A lower bound from an effective Hamiltonian: one S–H σ bond and one S–O σ bond of hydrogen thioperoxide with its S–H4 bond stretched to 2.60 Å

Hydrogen thioperoxide (H₂OS, SMILES OS), with its S–H4 bond stretched from 1.35 to 2.60 Å. Bond lengths in Å: O–S 1.66. We keep 4 electrons in 4 localized RHF/6-31G* orbitals, and freeze the other 22. Filled in the mean field: 1 = σ(O–S), 2 = σ(S–H4). Empty: 3 = σ*(S–H4), 4 = σ*(O–S).
H = Σ h_pq E_pq + ½ Σ (pq|rs) (E_pq E_rs − δ_qr E_ps), where E_pq = a†_p↑ a_q↑ + a†_p↓ a_q↓. It is defined by these rounded integrals, in millihartree, with h_pq = h_qp and (pq|rs) = (qp|rs) = (rs|pq). Any others are small, and are set to zero.
h11 = −2209, h22 = −1299, h33 = −1216, h44 = −1296, h12 = −35, h13 = 4, h14 = −57, h23 = −148, h24 = 16, h34 = 20
(11|11) = 756, (11|22) = 271, (11|33) = 295, (11|44) = 569, (22|22) = 383, (22|33) = 385, (22|44) = 285, (33|33) = 408, (33|44) = 304, (44|44) = 508
(12|12) = 6, (13|13) = 7, (14|14) = 148, (23|23) = 156, (24|24) = 11, (34|34) = 14
(11|12) = 6, (11|13) = −13, (11|14) = 124, (11|23) = 92, (11|24) = −7, (11|34) = −19, (22|12) = 2, (22|13) = 7, (22|14) = −37, (22|23) = −30, (22|24) = −5, (22|34) = −2, (33|12) = 1, (33|13) = 6, (33|14) = −28, (33|23) = −42, (33|24) = −4, (44|12) = 4, (44|13) = −8, (44|14) = 48, (44|23) = 100, (44|24) = −1, (44|34) = −8
(12|13) = 5, (12|14) = −2, (12|23) = 5, (12|24) = −7, (12|34) = −8, (13|14) = −11, (13|23) = −2, (13|24) = −6, (13|34) = −5, (14|23) = −25, (14|24) = −2, (14|34) = −8, (23|24) = 2, (23|34) = −2, (24|34) = 11

The aim is a lower bound on the lowest singlet level from a small matrix. The search is for the few configurations that have to be treated exactly. The exact low levels and their states were computed first, by diagonalization. No proof relies on them, but they were used to pose the problem, and help to choose where to start, which bounds to try or keep and when to stop. A ket such as |2ud0⟩ is the normalized, spin-adapted configuration with those occupations n1, n2, …, where u and d are single electrons that raise and lower the running spin by ½ (Condon–Shortley phases, creators in orbital order). Numbers are shown rounded, so 0.00 need not be exactly zero, and bounds are rounded outwards. Any number whose inputs aren't all shown comes from unrounded values, and a list of the lowest or largest may stop within a tie.

Setting up
E₁ ≤ E₂ ≤ … are the levels of H on the 20 singlet configurations of 4 electrons.
Measure energies from ⟨2200|H|2200⟩ = 2h11 + 2h22 + (11|11) + (22|22) + 4(11|22) − 2(12|12) = −2·2209 − 2·1299 + 756 + 383 + 4·271 − 2·6 = −4805. The mean field of |2200⟩, F_pq = h_pq + Σ_r n_r [(pq|rr) − ½(pr|rq)], has F11 = −917, F22 = −380, F33 = −19, F44 = 253, F12 = −27 and F34 = −13, with the rest at most 1 in size.
The lowest diagonal energies:
  |2200⟩ at 0
  ⟨2020|H|2020⟩ = 2F33 − 2F22 + (22|22) + (33|33) − 4(22|33) + 2(23|23) = −2·19 + 2·380 + 383 + 408 − 4·385 + 2·156 = 285 (σ(S–H4)² → σ*(S–H4)²)
  ⟨2ud0|H|2ud0⟩ = F33 − F22 − (22|33) + 2(23|23) = −19 + 380 − 385 + 2·156 = 288 (σ(S–H4) → σ*(S–H4))
  ⟨2u0d|H|2u0d⟩ = F44 − F22 − (22|44) + 2(24|24) = 253 + 380 − 285 + 2·11 = 370 (σ(S–H4) → σ*(O–S))

Round 1
Gershgorin's theorem, with positive weights w, comes from a square (w_g c_f ± w_f c_g)² in the amplitudes of each two coupled configurations. Outside a chosen model space, it puts H above the diagonal matrix G_f = H_ff − R_f/w_f, with R_f = Σ |H_fg| w_g over the others outside. If the model space has m configurations, then by min-max level m + 1 is at least the lowest row G_f.
Take |2200⟩ as the model space. To reach a target t, start at w = 1 and keep raising each weight to the first whole number above R_f/(H_ff − t).
Take the target t = 190, the best for the fold below of ten that were tried, each raised by bisection as far as limited weights allow. Five rows fall short, the worst needing 328/95 = 3.5 for |2020⟩, 349/98 = 3.6 for |2ud0⟩ and 339/180 = 1.9 for |2u0d⟩. The weights settle at 6 for |2020⟩, |2ud0⟩ and |2u0d⟩; 4 for |20ud⟩; 2 for |u2d0⟩, |ud20⟩, |udud⟩, |u20d⟩, |uudd⟩ and |ud02⟩; 1 elsewhere. For example:
  |2ud0⟩: 288 − (148 to |0ud2⟩ + 16·6 to |2020⟩ + 320 to 14 others)/6 = 194
Solving numerically puts the best energy e for the fold below near −106. For comparison, first take e = 0.
Let i and j run over a model space, and on the span of the other configurations let H be at least a diagonal matrix with entries b_f > e. Completing the square in their amplitudes folds them into the effective Hamiltonian M_ij = H_ij − Σ_f H_if H_fj/(b_f − e) (Löwdin's partitioning). As H − e has no more negative eigenvalues than M − e, and M falls as e rises, level k is at least the lesser of e and M's k-th eigenvalue.
Fold into |2200⟩, with b_f = G_f and e = 0. The largest terms:
  |2020⟩: coupling 156; H_ff = 285, b_f − e = 194
  |uudd⟩: coupling −33; H_ff = 1035, b_f − e = 489
  |udud⟩: coupling 31; H_ff = 753, b_f − e = 219
  |0202⟩: coupling 148; H_ff = 1624, b_f − e = 990
Then:
  M11 = 0 − 156²/194 − 148²/990 − 31²/219 − … = −154.6
So E₁ ≥ −154.6. As e falls from 0, M rises at the rate Σ H_1f²/(b_f − e)² = 0.69 at first, so the two meet below −155/1.69 = −91, rounded up.
Fold into |2200⟩, with b_f = G_f and e = −106. The largest terms:
  |2020⟩: coupling 156; H_ff = 285, b_f − e = 300
  |uudd⟩: coupling −33; H_ff = 1035, b_f − e = 595
  |udud⟩: coupling 31; H_ff = 753, b_f − e = 325
  |0202⟩: coupling 148; H_ff = 1624, b_f − e = 1096
Then:
  M11 = 0 − 156²/300 − 148²/1096 − 31²/325 − … = −106.33
So E₁ ≥ −106.4.
A configuration with the coupling v to M's eigenvector costs the bound v²/(b_f − e), against a second-order estimate of v²/(H_ff − e). Moving it into the model space should save about the difference, but moving in a low configuration may instead raise every b_f.
Candidates:
  |2ud0⟩: H_ff = 288, v = 1.4, cost 0.007, estimate 0.005
  |2020⟩: H_ff = 285, v = 156, cost 81, estimate 62
  |udud⟩: H_ff = 753, v = 31, cost 3.0, estimate 1.1
  |0202⟩: H_ff = 1624, v = 148, cost 20, estimate 13
Moving in each pair, with a new scan of the targets for each, but keeping equal weights where they do nearly as well:
  |2ud0⟩ and |2020⟩, with equal weights: E₁ ≥ −88.58
  |2ud0⟩ and |udud⟩, with t = 220: E₁ ≥ −96.95
  |2ud0⟩ and |0202⟩, with t = 210: E₁ ≥ −95.18
  |2020⟩ and |udud⟩, with equal weights: E₁ ≥ −88.20
  |2020⟩ and |0202⟩, with t = 210: E₁ ≥ −85.83
  |udud⟩ and |0202⟩, with t = 200: E₁ ≥ −95.77

Round 2
Take |2200⟩, |2020⟩ and |0202⟩ as the model space.
Take the target t = 210. Four rows fall short, the worst needing 333/78 = 4.3 for |2ud0⟩, 333/160 = 2.1 for |2u0d⟩ and 358/312 = 1.1 for |20ud⟩. The weights settle at 6 for |2ud0⟩ and |2u0d⟩; 4 for |20ud⟩; 2 for |u2d0⟩, |ud20⟩, |udud⟩ and |ud02⟩; 1 elsewhere. For example:
  |2ud0⟩: 288 − (148 to |0ud2⟩ + 22·2 to |u2d0⟩ + 226 to 13 others)/6 = 218
Fold into |2200⟩, |2020⟩ and |0202⟩, with b_f = G_f and e = −85.83. The largest terms:
  |u20d⟩: couplings 0, 0, −107; H_ff = 897, b_f − e = 298
  |ud20⟩: couplings 2.8, −35, 0; H_ff = 747, b_f − e = 501
  |uudd⟩: couplings −33, −43, −43; H_ff = 1035, b_f − e = 335
  |udud⟩: couplings 31, 9, 9; H_ff = 753, b_f − e = 465
  |0022⟩: couplings 0, 148, 156; H_ff = 1885, b_f − e = 1680
Then:
  M11 = 0 − 33²/335 − 31²/465 − 16²/974 − … = −5.80
  M22 = 285 − 148²/1680 − 43²/335 − 35²/501 − … = 260.92
  M33 = 1624 − 107²/298 − 156²/1680 − 43²/335 − … = 1562.24
  M23 = 0 − 148·156/1680 − 43·43/335 − 7.1·11/345 + … = −20.08
  M12 = 156 − 33·43/335 − 31·9/465 + 2.8·35/501 + … = 151.27
M's lower triangle:
  |2200⟩: −5.80
  |2020⟩: 151.273, 260.921
  |0202⟩: 143.29, −20.08, 1562.24
Its eigenvalues are −85.83, 327.94 and 1575.26. So E₁ ≥ −85.83.
The eigenvector for E₁ is (0.91, −0.40, −0.08). Candidates:
  |2ud0⟩: H_ff = 288, v = 7.6, cost 0.19, estimate 0.15
  |2u0d⟩: H_ff = 370, v = −0.39, cost 0.000, estimate 0.000
  |ud20⟩: H_ff = 747, v = 16.8, cost 0.56, estimate 0.34
  |udud⟩: H_ff = 753, v = 23.9, cost 1.2, estimate 0.68
  |0022⟩: H_ff = 1885, v = −73, cost 3.1, estimate 2.7
Moving in each pair, with a new scan of the targets for each, but keeping equal weights where they do nearly as well:
  |2ud0⟩ and |2u0d⟩, with t = 380: E₁ ≥ −85.36
  |2ud0⟩ and |ud20⟩, with t = 220: E₁ ≥ −85.23
  |2ud0⟩ and |udud⟩, with equal weights: E₁ ≥ −84.76
  |2ud0⟩ and |0022⟩, with t = 0.8 H_ff − 190: E₁ ≥ −85.15
  |2u0d⟩ and |ud20⟩, with t = 240: E₁ ≥ −85.15
  |2u0d⟩ and |udud⟩, with t = 240: E₁ ≥ −84.83
  |2u0d⟩ and |0022⟩, with t = 0.6 H_ff − 10: E₁ ≥ −85.15
  |ud20⟩ and |udud⟩, with t = 170: E₁ ≥ −84.56
  |ud20⟩ and |0022⟩, with t = 0.7 H_ff − 110: E₁ ≥ −85.06
  |udud⟩ and |0022⟩, with t = 0.6 H_ff − 30: E₁ ≥ −84.66

Round 3
Take |2200⟩, |2020⟩, |0202⟩, |ud20⟩ and |udud⟩ as the model space.
Take the target t = 170. Two rows fall short, needing 319/118 = 2.7 for |2ud0⟩ and 309/200 = 1.5 for |2u0d⟩. The weights settle at 3 for |2ud0⟩ and |2u0d⟩; 2 for |20ud⟩; 1 elsewhere. For example:
  |2ud0⟩: 288 − (148 to |0ud2⟩ + 44 to |u02d⟩ + 143 to 11 others)/3 = 176
Fold into |2200⟩, |2020⟩, |0202⟩, |ud20⟩ and |udud⟩, with b_f = G_f and e = −84.56. The largest terms:
  |20ud⟩: couplings 2.8, −9.9, 0, −10, −31; H_ff = 522, b_f − e = 304
  |u2d0⟩: couplings 0, −7.1, −11, 138, −1.4; H_ff = 617, b_f − e = 368
  |u20d⟩: couplings 0, 0, −107, 2, −11; H_ff = 897, b_f − e = 538
  |uudd⟩: couplings −33, −43, −43, 16, −248; H_ff = 1035, b_f − e = 913
  |0u2d⟩: couplings 0, −2.8, 2.8, −152, −21; H_ff = 1690, b_f − e = 1485
  |0022⟩: couplings 0, 148, 156, −2.8, 31; H_ff = 1885, b_f − e = 1780
Then:
  M11 = 0 − 33²/913 − 16²/1264 − 11²/929 − … = −1.59
  M22 = 285 − 148²/1780 − 43²/913 − 16²/261 − … = 268.15
  M33 = 1624 − 107²/538 − 156²/1780 − 43²/913 − … = 1584.13
  M44 = 747 − 138²/368 − 152²/1485 − 41²/1750 − … = 677.32
  M35 = 9 − 43·248/913 − 156·31/1780 − 107·11/538 + … = −8.32
M's lower triangle:
  |2200⟩: −1.59
  |2020⟩: 154.41, 268.15
  |0202⟩: 146.59, −15.45, 1584.13
  |ud20⟩: 3.69, −31.66, 6.94, 677.32
  |udud⟩: 22.23, −6.76, −8.32, 6.33, 676.53
Its eigenvalues are −84.55, 334.35, 671.82, 685.25 and 1597.67. So E₁ ≥ −84.56.

A trial state for E₁
Let ψ be the normalized lowest state in a trial space of selected configurations, with the mean μ (an upper bound), the residual r = (H − μ)ψ and the variance σ² = |r|². Select |2200⟩, |2020⟩, |0202⟩, |ud20⟩ and |udud⟩. Then μ = −80.6 and σ² = 5670. Here ψ = 0.92|2200⟩ − 0.39|2020⟩ − 0.08|0202⟩ − 0.03|udud⟩ − 0.02|ud20⟩.
The largest |r| are 71 on |0022⟩, 14 on |02ud⟩ and 9.2 on |u02d⟩. Add all above 50, which takes the trial space from five to six configurations. Then μ = −83.28 and σ² = 698.

Result
So E₁ lies in [−84.56, −83.2], a window of 1.36. Diagonalization gives E₁ = −84.047 and E₂ = 263 (computed).

A second case: 5 electrons in a doublet, with the same Hamiltonian

The aim is a lower bound on the lowest doublet level from a small matrix. The search is for the few configurations that have to be treated exactly. Again the exact levels and states were used to pose the problem, and help to choose where to start, which bounds to try or keep and when to stop.

Setting up
E₁ ≤ E₂ ≤ … are the levels of H on the 20 doublet configurations of 5 electrons.
Measure energies from ⟨22u0|H|22u0⟩ = 2h11 + 2h22 + h33 + (11|11) + (22|22) + 4(11|22) + 2(11|33) + 2(22|33) − 2(12|12) − (13|13) − (23|23) = −2·2209 − 2·1299 − 1216 + 756 + 383 + 4·271 + 2·295 + 2·385 − 2·6 − 7 − 156 = −4824. The mean field of |22u0⟩ has F11 = −625.5, F22 = −73, F33 = 185, F44 = 550, F12 = −25, F14 = −25.5, F23 = −20 and F34 = −13, with the rest at most 4 in size.
The lowest diagonal energies:
  |22u0⟩ at 0
  ⟨2u20|H|2u20⟩ = F33 − F22 + ½(33|33) − (22|33) + ½(23|23) = 185 + 73 + ½·408 − 385 + ½·156 = 155 (σ(S–H4) → σ*(S–H4))
  ⟨220u|H|220u⟩ = F44 − F33 + ½(33|33) − (33|44) + ½(34|34) = 550 − 185 + ½·408 − 304 + ½·14 = 272 (σ*(S–H4) → σ*(O–S))
  |2uud⟩ at 290.5

Round 1
Take |22u0⟩ as the model space.
Take the target t = 90, the best for the fold below of ten that were tried, each raised by bisection as far as limited weights allow. Three rows fall short, needing 314/65 = 4.8 for |2u20⟩, 445/182 = 2.4 for |220u⟩ and 228/200.5 = 1.1 for |2uud⟩. The weights settle at 6 for |2u20⟩ and |220u⟩; 3 for |2udu⟩ and |202u⟩; 2 for |2uud⟩; 1 elsewhere. For example:
  |220u⟩: 272 − (156·3 to |202u⟩ + 135·3 to |2udu⟩ + 177 to 13 others)/6 = 97
Solving numerically puts the best energy e for the fold below near −39. For comparison, first take e = 0.
Fold into |22u0⟩, with b_f = G_f and e = 0. The largest terms:
  |220u⟩: coupling −13; H_ff = 272, b_f − e = 97
  |2u20⟩: coupling 41; H_ff = 155, b_f − e = 95
  |u2ud⟩: coupling 34; H_ff = 839, b_f − e = 244
  |02u2⟩: coupling 148; H_ff = 1635, b_f − e = 1226
Then:
  M11 = 0 − 148²/1226 − 41²/95 − 34²/244 − … = −47.65
So E₁ ≥ −47.7. As e falls from 0, M rises at the rate Σ H_1f²/(b_f − e)² = 0.26 at first, so the two meet below −47.6/1.26 = −37.
Fold into |22u0⟩, with b_f = G_f and e = −39. The largest terms:
  |220u⟩: coupling −13; H_ff = 272, b_f − e = 136
  |2u20⟩: coupling 41; H_ff = 155, b_f − e = 134
  |u2ud⟩: coupling 34; H_ff = 839, b_f − e = 283
  |02u2⟩: coupling 148; H_ff = 1635, b_f − e = 1265
Then:
  M11 = 0 − 148²/1265 − 41²/134 − 34²/283 − … = −40.0
So E₁ ≥ −40.
Candidates:
  |220u⟩: H_ff = 272, v = −13, cost 1.2, estimate 0.54
  |2u20⟩: H_ff = 155, v = 41, cost 13, estimate 8.7
  |u2ud⟩: H_ff = 839, v = 34, cost 4.2, estimate 1.3
  |02u2⟩: H_ff = 1635, v = 148, cost 17, estimate 13
Moving in each pair, with a new scan of the targets for each, but keeping equal weights where they do nearly as well:
  |220u⟩ and |2u20⟩, with equal weights: E₁ ≥ −35.23
  |220u⟩ and |u2ud⟩, with t = 110: E₁ ≥ −32.39
  |220u⟩ and |02u2⟩, with t = 110: E₁ ≥ −30.61
  |2u20⟩ and |u2ud⟩, with t = 90: E₁ ≥ −33.02
  |2u20⟩ and |02u2⟩, with t = 90: E₁ ≥ −31.23
  |u2ud⟩ and |02u2⟩, with t = 90: E₁ ≥ −32.02

Round 2
Take |22u0⟩, |220u⟩ and |02u2⟩ as the model space.
Take the target t = 110. Two rows fall short, needing 312/45 = 6.9 for |2u20⟩ and 213/180.5 = 1.2 for |2uud⟩. The weights settle at 8 for |2u20⟩; 2 for |2uud⟩; 1 elsewhere. For example:
  |2u20⟩: 155 − (148 to |0u22⟩ + 25.7 to |uu2d⟩ + 150 to 13 others)/8 = 115
Fold into |22u0⟩, |220u⟩ and |02u2⟩, with b_f = G_f and e = −30.61. The largest terms:
  |2u20⟩: couplings 41, 2, 0; H_ff = 155, b_f − e = 145
  |2udu⟩: couplings 0.71, 135, −1.4; H_ff = 577.5, b_f − e = 200
  |202u⟩: couplings −2, 156, 0; H_ff = 592, b_f − e = 291
  |u2ud⟩: couplings 34, 9.8, 121; H_ff = 839, b_f − e = 417
  |u2du⟩: couplings 13, −5.7, 77; H_ff = 691, b_f − e = 268
Then:
  M11 = 0 − 41²/145 − 34²/417 − 23²/461 − … = −18.25
  M22 = 272 − 135²/200 − 156²/291 − 48²/527 − … = 89.41
  M33 = 1635 − 121²/417 − 77²/268 − 31²/309 − … = 1570.15
  M13 = 148 − 34·121/417 − 13·77/268 − 23·31/461 + … = 132.67
  M23 = 11 − 9.8·121/417 + 5.7·77/268 − 22·30/518 + … = 9.82
M's lower triangle:
  |22u0⟩: −18.25
  |220u⟩: −11.93, 89.41
  |02u2⟩: 132.67, 9.82, 1570.15
Its eigenvalues are −30.60, 90.70 and 1581.21. So E₁ ≥ −30.61.
The eigenvector for E₁ is (0.99, 0.11, −0.08). Candidates:
  |2u20⟩: H_ff = 155, v = 40.8, cost 11, estimate 9.0
  |2uud⟩: H_ff = 290.5, v = 4.85, cost 0.13, estimate 0.073
  |2udu⟩: H_ff = 577.5, v = 15, cost 1.1, estimate 0.37
  |u2ud⟩: H_ff = 839, v = 25, cost 1.5, estimate 0.72
Moving in each pair, with a new scan of the targets for each, but keeping equal weights where they do nearly as well:
  |2u20⟩ and |2uud⟩, with equal weights: E₁ ≥ −29.25
  |2u20⟩ and |2udu⟩, with equal weights: E₁ ≥ −29.49
  |2u20⟩ and |u2ud⟩, with equal weights: E₁ ≥ −28.94
  |2uud⟩ and |2udu⟩, with t = 110: E₁ ≥ −29.69
  |2uud⟩ and |u2ud⟩, with t = 110: E₁ ≥ −29.87
  |2udu⟩ and |u2ud⟩, with t = 110: E₁ ≥ −29.49

Round 3
Take |22u0⟩, |220u⟩, |02u2⟩, |2u20⟩ and |u2ud⟩ as the model space. Equal weights give:
  |2uud⟩: 290.5 − (59.76 to |udu2⟩ + 32.5 to |uud2⟩ + 23.27 to |2u02⟩ + 67.02 to 10 others) = 107.95
  |2udu⟩: 577.5 − (118 to |202u⟩ + 48 to |uud2⟩ + 31 to |u022⟩ + 133 to 11 others) = 247.5
The other 13 rows are at least 289. So E₆ ≥ 107.
Fold into |22u0⟩, |220u⟩, |02u2⟩, |2u20⟩ and |u2ud⟩, with b_f = G_f and e = −28.94. The largest terms:
  |2uud⟩: couplings 6.1, −13, −2.4, −11, 19; H_ff = 290.5, b_f − e = 137
  |2udu⟩: couplings 0.71, 135, −1.4, 9.2, −1.7; H_ff = 577.5, b_f − e = 276
  |202u⟩: couplings −2, 156, 0, −2, 0; H_ff = 592, b_f − e = 319
  |u2du⟩: couplings 13, −5.7, 77, −23, 116; H_ff = 691, b_f − e = 571
  |uu2d⟩: couplings −23, 0, −31, 26, 44.5; H_ff = 985.5, b_f − e = 717
  |0u22⟩: couplings 0, 0, 31, 148, −31; H_ff = 1778, b_f − e = 1535
Then:
  M11 = 0 − 22²/523 − 23²/717 − 13²/571 − … = −2.91
  M22 = 272 − 156²/319 − 135²/276 − 48²/538 − … = 122.29
  M33 = 1635 − 77²/571 − 30²/626 − 31²/717 − … = 1620.79
  M44 = 155 − 148²/1535 − 23²/493 − 23²/571 − … = 135.82
  M35 = 121.25 − 77·116/571 + 31·44.5/717 + 31·31/1535 + … = 108.74
M's lower triangle:
  |22u0⟩: −2.91
  |220u⟩: −10.63, 122.29
  |02u2⟩: 145.15, 11.72, 1620.794
  |2u20⟩: 43.75, −3.04, 0.73, 135.82
  |u2ud⟩: 32.24, 13.79, 108.74, −13.11, 808.76
Its eigenvalues are −28.93, 121.44, 148.64, 795.10 and 1648.50. So E₁ ≥ −28.94.

A trial state for E₁
Select |22u0⟩, |220u⟩, |02u2⟩, |2u20⟩ and |u2ud⟩. Then μ = −24.2 and σ² = 3270. Here ψ = 0.97|22u0⟩ − 0.23|2u20⟩ − 0.08|02u2⟩ + 0.05|220u⟩ − 0.03|u2ud⟩.
The largest |r| are 35 on |0u22⟩, 27 on |uu2d⟩ and 21 on |ud2u⟩. Totals above each cut:
  above 30: one configuration, gain 0.68, share 38%
  above 20: three configurations, gain 1.9, share 74%
  above 10: seven configurations, gain 2.6, share 93%
  above 5: 13 configurations, gain 3.0, share 99.6%
Here the gains are second-order estimates, and the shares are parts of |r|². Add all above 10, which takes the trial space from five to 12 configurations. Then μ = −26.67 and σ² = 250.

Result
So E₁ lies in [−28.94, −26.6], a window of 2.34. Diagonalization gives E₁ = −27.068 and E₂ = 148 (computed).